When does the finite-range well 2 − r⁴ first bind in four dimensions, ℓ = 0? Pointwise and averaged bounds

Take H = −∇² − g v(r) (ħ = 1, mass ½) in the continuum in four dimensions, with v(r) = 2 − r⁴ for r < 1 and v = 0 beyond. Bound states with ℓ = 0 appear at g = g₁, g₂, …. Write the radial function at zero energy as f, and bound g₁ by iterating from f₀ = 1 − 2r/3. Compare the start 1 − r⁴/3, and the case of ℓ = 1.

Bounds are rounded outwards (lower ones down, upper ones up), and Temple's parameter ρ is rounded down. Errors and gaps come from the printed numbers.

Let h = Gf be the bounded solution of −h″ − 3h′/r = v f on r ≤ 1 with h′(1) = −2h(1), which joins on to the radial function 1/r² outside. G has a positive kernel and eigenvalues 1/gⱼ, so g₁ lies between the extremes of f/Gf for any positive f (Collatz–Wielandt). Put fₙ₊₁ = Gfₙ.

v f₀ = 2 − 4r/3 − r⁴ + 2r⁵/3
f₁ = 61/252 − r²/4 + 4r³/45 + r⁶/48 − 2r⁷/189
f₀/f₁ has an interior minimum just above 3.486 at r ≈ 0.56, and has its maximum 1/(61/252) = 252/61 ≈ 4.1311 at r = 0.
v f₁ = 61/126 − r²/2 + 8r³/45 − 61r⁴/252 + 7r⁶/24 − 104r⁷/945 − r¹⁰/48 + 2r¹¹/189
f₂ = 171323/2527200 − 61r²/1008 + r⁴/48 − 8r⁵/1575 + 61r⁶/12096 − 7r⁸/1920 + 104r⁹/93555 + r¹²/8064 − 2r¹³/36855
f₁/f₂ has an interior minimum just above 3.5438 at r ≈ 0.51, and has its maximum (61/252)/(171323/2527200) = 4282200/1199261 ≈ 3.5707 at r = 0.

G is symmetric, so aᵢ₊ⱼ = ∫₀¹ r³ v fᵢ fⱼ dr depends only on i + j, and each aₖ/aₖ₊₁ is a Rayleigh quotient above g₁.
a₀ = 1/2 − 8/15 + 4/27 − 1/8 + 4/27 − 2/45 = 101/1080 ≈ 0.09351852
a₁ = 5629/213840 ≈ 0.02632342, a₀/a₁ = 19998/5629 ≈ 3.552674
a₂ ≈ 0.0074115023, a₁/a₂ ≈ 3.551698
a₃ ≈ 0.0020868034, a₂/a₃ ≈ 3.551605
a₄ ≈ 0.00058756792, a₃/a₄ ≈ 3.551595

Temple's inequality needs a number ρ ≤ g₂. Here Tr G = ∫₀¹ r v dr/2 = 5/12 ≈ 0.41667, so g₁ ≤ a₁/a₂ ≤ 3.552 gives g₂ ≥ 1/(5/12 − 1/3.552) ≥ 7.4. With ρ = 7.4, g₁ ≥ (ρaₖ₊₁ − aₖ)/(ρaₖ₊₂ − aₖ₊₁) if the numerator is positive, and k = 0 gives about 0.1012748/0.02852170. The row for fₙ gives the extremes of fₙ₋₁/fₙ, and then Temple's lower and Rayleigh's upper bound from the unrounded moments up to a₂ₙ, each pair with its relative gap.

iterate | least ratio | greatest | gap/g₁ | Temple | Rayleigh | gap/g₁
f₁ | 3.486 | 4.14 | 18% | 3.55079 | 3.55170 | 0.026%
f₂ | 3.5438 | 3.571 | 0.77% | 3.5515856 | 3.5515952 | 0.00027%

A validated node count gives 3.551593488 < g₁ < 3.551593489, and g₂ ≈ 17.66. Measured from the middle of that interval, the last step divided the least ratio's error by 8.4 and Rayleigh's by 62. Knowing g₂ ≥ 17.6 would raise Temple's bound at f₂ to 3.55159253, and cut its error from 0.00022% to 0.000027%.

Starting instead from f₀ = 1 − r⁴/3:
v f₀ = 2 − 5r⁴/3 + r⁸/3
f₁ = 17/45 − r²/4 + 5r⁶/144 − r¹⁰/360
f₀/f₁ has its minimum 1/(17/45) = 45/17 ≈ 2.6471 at r = 0, and has its maximum (2/3)/(23/144) = 96/23 ≈ 4.1739 at r = 1. Indeed f₀ − (45/17)f₁ = r²(540 − 272r² − 75r⁴ + 6r⁸)/816 ≥ 0.
v f₁ = 34/45 − r²/2 − 17r⁴/45 + 23r⁶/72 − 29r¹⁰/720 + r¹⁴/360
f₂ = 29/256 − 17r²/180 + r⁴/48 + 17r⁶/2160 − 23r⁸/5760 + 29r¹²/120960 − r¹⁶/103680
f₁/f₂ has its minimum (17/45)/(29/256) = 4352/1305 ≈ 3.3349 at r = 0, and has its maximum (23/144)/(7943/181440) = 28980/7943 ≈ 3.6485 at r = 1.
a₀ = 1/2 − 7/24 + 2/27 − 1/144 = 119/432 ≈ 0.2754630
a₁ = 17/90 − 1/12 − 17/216 + 7/144 + 17/1620 − 317/30240 + 7/7776 − 1/23760 = 5713/74844 ≈ 0.07633210, a₀/a₁ = 82467/22852 ≈ 3.608743
a₂ = 799727/37324800 ≈ 0.02142616, a₁/a₂ ≈ 3.562566
So a₁/a₂ gives g₁ ≤ 3.563, an error of 0.32% instead of 0.0030%, and f₁/f₂ lies between 3.33 and 3.649, a gap of 9.0% instead of 0.77%.

For ℓ = 1, the radial function is r f, −h″ − 5h′/r = v f with h′(1) = −4h(1), and aᵢ₊ⱼ = ∫₀¹ r⁵ v fᵢ fⱼ dr. From f₀ = 1 − 4r/5:
v f₀ = 2 − 8r/5 − r⁴ + 4r⁵/5
f₁ = 29/280 − r²/6 + 8r³/105 + r⁶/60 − 4r⁷/385
f₀/f₁ has an interior minimum just above 8.3 at r ≈ 0.40, and has its maximum (1/5)/(179/9240) = 1848/179 ≈ 10.324 at r = 1.
v f₁ = 29/140 − r²/3 + 16r³/105 − 29r⁴/280 + r⁶/5 − 16r⁷/165 − r¹⁰/60 + 4r¹¹/385
f₂ = 254531/21621600 − 29r²/1680 + r⁴/96 − 16r⁵/4725 + 29r⁶/16800 − r⁸/480 + 16r⁹/19305 + r¹²/11520 − 4r¹³/85085
f₁/f₂ has an interior minimum just above 8.78 at r ≈ 0.18, and has its maximum (179/9240)/(6034103/2940537600) = 56964960/6034103 ≈ 9.4405 at r = 1.
a₀ = 1/3 − 16/35 + 4/25 − 1/10 + 8/55 − 4/75 = 109/3850 ≈ 0.02831169
a₁ ≈ 0.00306230111, a₀/a₁ ≈ 9.245233
a₂ ≈ 0.000332751627, a₁/a₂ ≈ 9.202964
a₃ ≈ 0.0000362035651, a₂/a₃ ≈ 9.191129
a₄ ≈ 3.94048839×10⁻⁶, a₃/a₄ ≈ 9.187583
Tr G² = 13/960 ≈ 0.013542 and g₁ ≤ a₁/a₂ ≤ 9.203 allow ρ = 24. Temple's quotient at f₂ is about 0.0005361339/0.00005836816, so the moments give 9.18538 ≤ g₁ ≤ 9.1876, while f₁/f₂ lies between 8.78 and 9.45. These gaps are 0.024% and 7.3% of the node count's g₁ ≈ 9.186.